Bounds on ground-state correlations in the t–J model on the diamond chain at n = 5/6

Spin-½ electrons move on an infinite one-dimensional lattice with sites A, B and C in each cell, and the operators c are projected so that no site is doubly occupied. Each cell's bonds, with the far end's cell offset in brackets, are A–B, A–C, B–A(1), C–A(1). Coordination numbers are 4 for A, and 2 for B and C.

  H = Σ_bonds [−t T_ij + J(S_i·S_j − (1/4) n_i n_j)],

with T_ij = Σ_σ (c†_iσ c_jσ + h.c.), n_i = n_i↑ + n_i↓ and S_i the spin at i. Here t = 1 and J = 2. There are n = 5/6 electrons per site, or 5/2 per cell, and e is the ground-state energy per site. What can be proved about ⟨n(A0) n(B0)⟩ and ⟨T(A0,B0)⟩ and about other local means, in any ground state averaged over the translations and point symmetries of H? Sites are named by position, so B1 is site B of cell 1.

Bounds and proved ranges are rounded outwards (lower ends down, upper ends up), and a tiny safety margin can shift even round values. Percentages and ratios come from the printed numbers.

Averaging also over spin rotations changes none of the means bounded here. The state's expectation values (moments) have the given density, and obey four more kinds of constraint. Minimizing and maximizing a mean over all symmetric moments that do so is a semidefinite program, whose dual certifies the range.

Positivity: ⟨O†O⟩ ≥ 0 for every O on one bond, and for all linear combinations of the following. Operators are taken from windows: those of radius 0 to 3, counted in bonds, around the sites A0 B0 hold 2, 6, 9 and 12 sites. The largest supplies c_i. That of radius 2 supplies S_i; n_i; c†_i c_j; c_i c_j; ñ_i c_j; S_i c_j; S_i S_j; S_i c_l. Here a pair i, j is a bond; l is two bonds from i; ñ_i = n_i − 2/3. Adjoints and all spin components are included. Positivity is also imposed for all O on the sites A0 B0 C0 A1. These involve 701 moments and give e ≥ −1.5102.

Energy: a ground state lies below every trial state. Uncorrelated sites, filled at random, have energy −25/54. A Fermi sea with one fixed spin direction on each site in a quadrupled cell (a net spin of 0.08 per site, densities that differ by up to 0.84 on equivalent sites) gives e ≤ −1.1031. Matrix-product states of bond dimension 16, 40 and 100 give e ≤ −1.4407, −1.4414 and −1.4415. Large domains of trial states with densities 2/3 and 1 give e ≤ −1.4474. So the moments' energy is held below −1.4474.

Stationarity: ⟨[H, O]⟩ = 0 for every number-conserving O. A search among O of low degree gave eight independent equations with no new moments, raising the bound to −1.5097. An example follows. We write S_ij = ½ c†_i σ c_j + h.c. (σ being the Pauli matrices).
O = Σ_σ c†_iσ c_jσ − h.c., with i = B1, j = A1, gives after merging equivalent terms
  −2⟨n(A1)⟩ + 2⟨n(B1)⟩ + ⟨T(B1,C1)⟩ − ⟨T(A1,A2)⟩ + ⟨T(B0,B1)⟩ + ⟨T(C0,B1)⟩ − 0.5⟨n(A1) T(B1,C1)⟩ + 0.5⟨n(B1) T(A1,C1)⟩ + 2⟨S(A1)·S(B1,C1)⟩ − 2⟨S(B1)·S(A1,C1)⟩ − 0.5⟨n(A1) T(B1,A2)⟩ + 0.5⟨n(B1) T(A1,A2)⟩ + 2⟨S(A1)·S(B1,A2)⟩ − 2⟨S(B1)·S(A1,A2)⟩ + 0.5⟨n(B0) T(A1,B1)⟩ − 0.5⟨n(A1) T(B0,B1)⟩ − 2⟨S(B0)·S(A1,B1)⟩ + 2⟨S(A1)·S(B0,B1)⟩ + 0.5⟨n(C0) T(A1,B1)⟩ − 0.5⟨n(A1) T(C0,B1)⟩ − 2⟨S(C0)·S(A1,B1)⟩ + 2⟨S(A1)·S(C0,B1)⟩ = 0.
Without stationarity, the moments found at the lowest and highest ⟨n(A0) n(B0)⟩ make it 0.38 and −0.05.

Stability: the state is a ground state of H − μN for some chemical potential μ, so ⟨O†[H − μN, O]⟩ ≥ 0. This is imposed for linear combinations of one-site operators from the window of radius 2. Since μ is unknown, they have to conserve N. For Hermitian O it is the sum rule ⟨[O, [H, O]]⟩ ≥ 0:
  O = n(A0) gives 4⟨T(A0,B0)⟩ ≥ 0;
  O = Sᶻ(A0) gives ⟨T(A0,B0)⟩ − (16/3)⟨S(A0)·S(B0)⟩ ≥ 0.

The table has the proved ranges as constraints are added, and then as some are weakened again.
constraints | ⟨n(A0) n(B0)⟩ | ⟨T(A0,B0)⟩ | seconds
single bonds and energy | 0.503 to 0.834 | −0.299 to 0.354 | <0.1
positivity and energy | 0.656 to 0.793 | 0.077 to 0.277 | 3
+ stationarity | 0.671 to 0.792 | 0.080 to 0.269 | 3
+ stability | 0.671 to 0.792 | 0.080 to 0.269 | 3
all four, with the mean-field ceiling −1.1031 | 0.565 to 0.834 | −0.001 to 0.319 | 2
no energy ceiling | 0.506 to 0.834 | −0.001 to 0.332 | 2
no energy ceiling and no stability | 0.506 to 0.834 | −0.332 to 0.332 | 3
For ⟨n(A0) n(B0)⟩, stationarity narrows the range by 12%. With no ceiling it is 2.7 times as wide. For ⟨T(A0,B0)⟩, stationarity narrows the range by 5.5%. With no ceiling it is 1.8 times as wide, and there stability cuts 50% of the range.

With all constraints, the proved ranges are these, beside uncertified values.
mean | bonds apart | proved range | best trial state | mean field
⟨n(A0)⟩ | 0 | 0.809 to 0.956 | 0.902 | 0.922
⟨n(B0)⟩ | 0 | 0.772 to 0.846 | 0.799 | 0.789
⟨T(A0,B0)⟩ | 1 | 0.080 to 0.269 | 0.165 | 0.125
⟨T(A0,A1)⟩ | 2 | −0.188 to 0.251 | 0.008 | −0.067
⟨T(B0,B1)⟩ | 2 | −0.393 to 0.470 | 0.069 | 0.018
⟨T(B0,C0)⟩ | 2 | −0.435 to 0.439 | 0.256 | 0.000
⟨S(A0)·S(B0)⟩ | 1 | −0.311 to −0.236 | −0.277 | −0.171
⟨S(B0)·S(C0)⟩ | 2 | −0.061 to 0.198 | 0.120 | 0.105
⟨S(A0)·S(A1)⟩ | 2 | −0.011 to 0.219 | 0.131 | 0.212
⟨S(B0)·S(B1)⟩ | 2 | −0.082 to 0.196 | 0.118 | 0.147
⟨n(A0) n(B0)⟩ | 1 | 0.671 to 0.792 | 0.734 | 0.721
⟨n(B0) n(C0)⟩ | 2 | 0.551 to 0.796 | 0.665 | 0.578
⟨n(A0) n(A1)⟩ | 2 | 0.644 to 0.920 | 0.821 | 0.847
⟨n(B0) n(B1)⟩ | 2 | 0.461 to 0.799 | 0.668 | 0.667

The sign of the spin correlation is antiferromagnetic for ⟨S(A0)·S(B0)⟩, and left open for ⟨S(B0)·S(C0)⟩, ⟨S(A0)·S(A1)⟩ and ⟨S(B0)·S(B1)⟩. The ranges exclude the mean-field value of ⟨S(A0)·S(B0)⟩. The energy itself is known to 6.3% of the 0.9844 gained over the uncorrelated sites: −1.5097 ≤ e ≤ −1.4474.